Mean-field theory and entanglement in the transverse-field Ising model on a graph of five sites and five bonds

Each site has a spin ½ with Pauli matrices X, Y, Z, and a string is a product of these. Is the lowest energy of a product of single-site states also a lower bound on the lowest eigenvalue E₀?
  (a) H = Z₁Z₂ + Z₁Z₃ + Z₂Z₃ + 4Z₃Z₄ + Z₄Z₅ − 4X₁ − 4X₂ − 4X₃ − 2X₄ − 3X₅
  (b) H = −Z₁Z₂ − 2Z₁Z₃ − 2Z₂Z₃ − 2Z₃Z₄ − Z₄Z₅ − 5X₁ − 5X₂ − 5X₃ − 2X₄ − 2X₅

Bounds are rounded outwards (lower ones down, upper ones up). Percentages come from the rounded numbers as printed.

(a) Such a product, with Bloch vectors (xᵢ, yᵢ, zᵢ), has the energy E = z₁z₂ + z₁z₃ + z₂z₃ + 4z₃z₄ + z₄z₅ − 4x₁ − 4x₂ − 4x₃ − 2x₄ − 3x₅. Each vector has length at most 1, so with one Lagrange multiplier for each site,
  L = (9/2)(x₁² + z₁²) + (9/2)(x₂² + z₂²) + (11/2)(x₃² + z₃²) + 4(x₄² + z₄²) + (7/2)(x₅² + z₅²) ≤ 22,
and completing the squares gives
  2E + L + 9419/693 = (2x₄ − 1)² + (1/14)(7x₅ − 6)² + (1/14)(2z₄ + 7z₅)² + (1/18)(9x₁ − 8)² + (1/18)(9x₂ − 8)² + (1/22)(11x₃ − 8)² + (2/91)(14z₃ + 13z₄)² + (1/18)(9z₁ + 2z₂ + 2z₃)² + (7/198)(11z₂ + 2z₃)² + (237/286)z₃².
So every product of single-site states, and every mixture of them, has E ≥ −(22 + 9419/693)/2 ≥ −17.7959.

Now allow entanglement, and take these blocks side by side (unnormalized, with Z = 1 on ↑):
  |↑⟩ + |↓⟩ on site 1, with ⟨X₁⟩ = 1, ⟨Z₁⟩ = 0
  3|↑↑↑⟩ + 5|↑↑↓⟩ + 6|↑↓↑⟩ + 3|↑↓↓⟩ + 3|↓↑↑⟩ + 6|↓↑↓⟩ + 5|↓↓↑⟩ + 3|↓↓↓⟩ on sites 2, 3 and 4, with ⟨X₂⟩ = 78/79, ⟨Z₂⟩ = ⟨Z₃⟩ = ⟨Z₄⟩ = 0, ⟨X₃⟩ = ⟨X₄⟩ = 66/79, ⟨Z₂Z₃⟩ = −11/79, ⟨Z₃Z₄⟩ = −43/79
  |↑⟩ + |↓⟩ on site 5, with ⟨X₅⟩ = 1, ⟨Z₅⟩ = 0
A term's mean is the product of its parts' means in the blocks. This gives ⟨H⟩ = −11/79 + 4·(−43/79) − 4 − 4·(78/79) − 4·(66/79) − 2·(66/79) − 3 = −1444/79 ≤ −18.2784. That is 2.7% deeper than the bound on products. So mean-field theory gives no lower bound, and every ground state is entangled.

On any set of mutually anticommuting strings P, Σ⟨P⟩² ≤ 1, because the operator Σ⟨P⟩P has the mean Σ⟨P⟩² and squares to that same number. These inequalities can be added with weights. The weighted sets
  2 × {Z₁Z₂, X₁}
  2 × {Z₁Z₂, X₂}
  3 × {Z₁Z₃, X₁}
  3 × {Z₂Z₃, X₂}
  6 × {Z₃Z₄, X₃}
  3 × {Z₃Z₄, X₄}
  4 × {Z₄Z₅, X₅}
add up to 4⟨Z₁Z₂⟩² + 3⟨Z₁Z₃⟩² + 3⟨Z₂Z₃⟩² + 9⟨Z₃Z₄⟩² + 4⟨Z₄Z₅⟩² + 5⟨X₁⟩² + 5⟨X₂⟩² + 6⟨X₃⟩² + 3⟨X₄⟩² + 4⟨X₅⟩² ≤ 23. By Cauchy–Schwarz, with each squared coupling divided by its coefficient in that sum,
  ⟨H⟩² ≤ 23·(1/4 + 1/3 + 1/3 + 16/9 + 1/4 + 16/5 + 16/5 + 16/6 + 4/3 + 9/4) = 64561/180,
so all states have ⟨H⟩ ≥ −18.9387.

Hence −18.9387 ≤ E₀ ≤ −18.2784, a gap of 3.6% of the trial energy's depth below the spectrum's mean (at 0). Numerically (uncertified) E₀ ≈ −18.5037, so the lower bound has 66% of the slack.

(b) Here E = −z₁z₂ − 2z₁z₃ − 2z₂z₃ − 2z₃z₄ − z₄z₅ − 5x₁ − 5x₂ − 5x₃ − 2x₄ − 2x₅. With
  L = 5(x₁² + z₁²) + 5(x₂² + z₂²) + 5(x₃² + z₃²) + 2(x₄² + z₄²) + 2(x₅² + z₅²) ≤ 19,
we have
  2E + L + 19 = 5(x₁ − 1)² + 5(x₂ − 1)² + 5(x₃ − 1)² + 2(x₄ − 1)² + 2(x₅ − 1)² + (1/2)(−z₄ + 2z₅)² + (1/6)(−4z₃ + 3z₄)² + (1/5)(5z₁ − z₂ − 2z₃)² + (6/5)(2z₂ − z₃)² + (1/3)z₃².
So every product of single-site states has E ≥ −(19 + 19)/2 = −19.

Now allow entanglement, and start from the state with X₁ = X₂ = X₃ = X₄ = X₅ = 1. With c = cos θ and s = sin θ, U = exp(iθG/2) has U†PU = cP + i·sPG if P anticommutes with G. Apply U in turn for
  G = Y₃Z₄, c₁ = 24/25, s₁ = 7/25
  G = Y₂Z₃, c₂ = 40/41, s₂ = 9/41
  G = Y₁Z₃, c₃ = 40/41, s₃ = 9/41
Only products of the fixed strings have nonzero means in the starting state, so ⟨Z₁Z₂⟩ = s₂s₃ = 81/1681, ⟨Z₁Z₃⟩ = s₃ = 9/41, ⟨Z₂Z₃⟩ = s₂ = 9/41, ⟨Z₃Z₄⟩ = s₁ = 7/25, ⟨Z₄Z₅⟩ = 0, ⟨X₁⟩ = c₃ = 40/41, ⟨X₂⟩ = c₂ = 40/41, ⟨X₃⟩ = c₁c₂c₃ = 1536/1681, ⟨X₄⟩ = c₁ = 24/25, ⟨X₅⟩ = 1. This gives ⟨H⟩ = −81/1681 − 2·(9/41) − 2·(9/41) − 2·(7/25) − 5·(40/41) − 5·(40/41) − 5·(1536/1681) − 2·(24/25) − 2 ≤ −19.7310. That is 3.8% deeper than the bound on products, so the ground state is entangled.

The weighted sets
  2 × {Z₁Z₂, X₁}
  3 × {Z₁Z₃, X₁}
  2 × {Z₁Z₃, X₃}
  5 × {Z₂Z₃, X₂}
  3 × {Z₃Z₄, X₃}
  2 × {Z₃Z₄, X₄}
  2 × {Z₄Z₅, X₅}
add up to 2⟨Z₁Z₂⟩² + 5⟨Z₁Z₃⟩² + 5⟨Z₂Z₃⟩² + 5⟨Z₃Z₄⟩² + 2⟨Z₄Z₅⟩² + 5⟨X₁⟩² + 5⟨X₂⟩² + 5⟨X₃⟩² + 2⟨X₄⟩² + 2⟨X₅⟩² ≤ 19. By Cauchy–Schwarz,
  ⟨H⟩² ≤ 19·(1/2 + 4/5 + 4/5 + 4/5 + 1/2 + 25/5 + 25/5 + 25/5 + 4/2 + 4/2) = 2128/5,
so all states have ⟨H⟩ ≥ −20.6301.

Hence −20.6301 ≤ E₀ ≤ −19.7310, a gap of 4.6% of the trial energy's depth below the spectrum's mean (at 0). Numerically E₀ ≈ −19.9399, so the lower bound has 77% of the slack.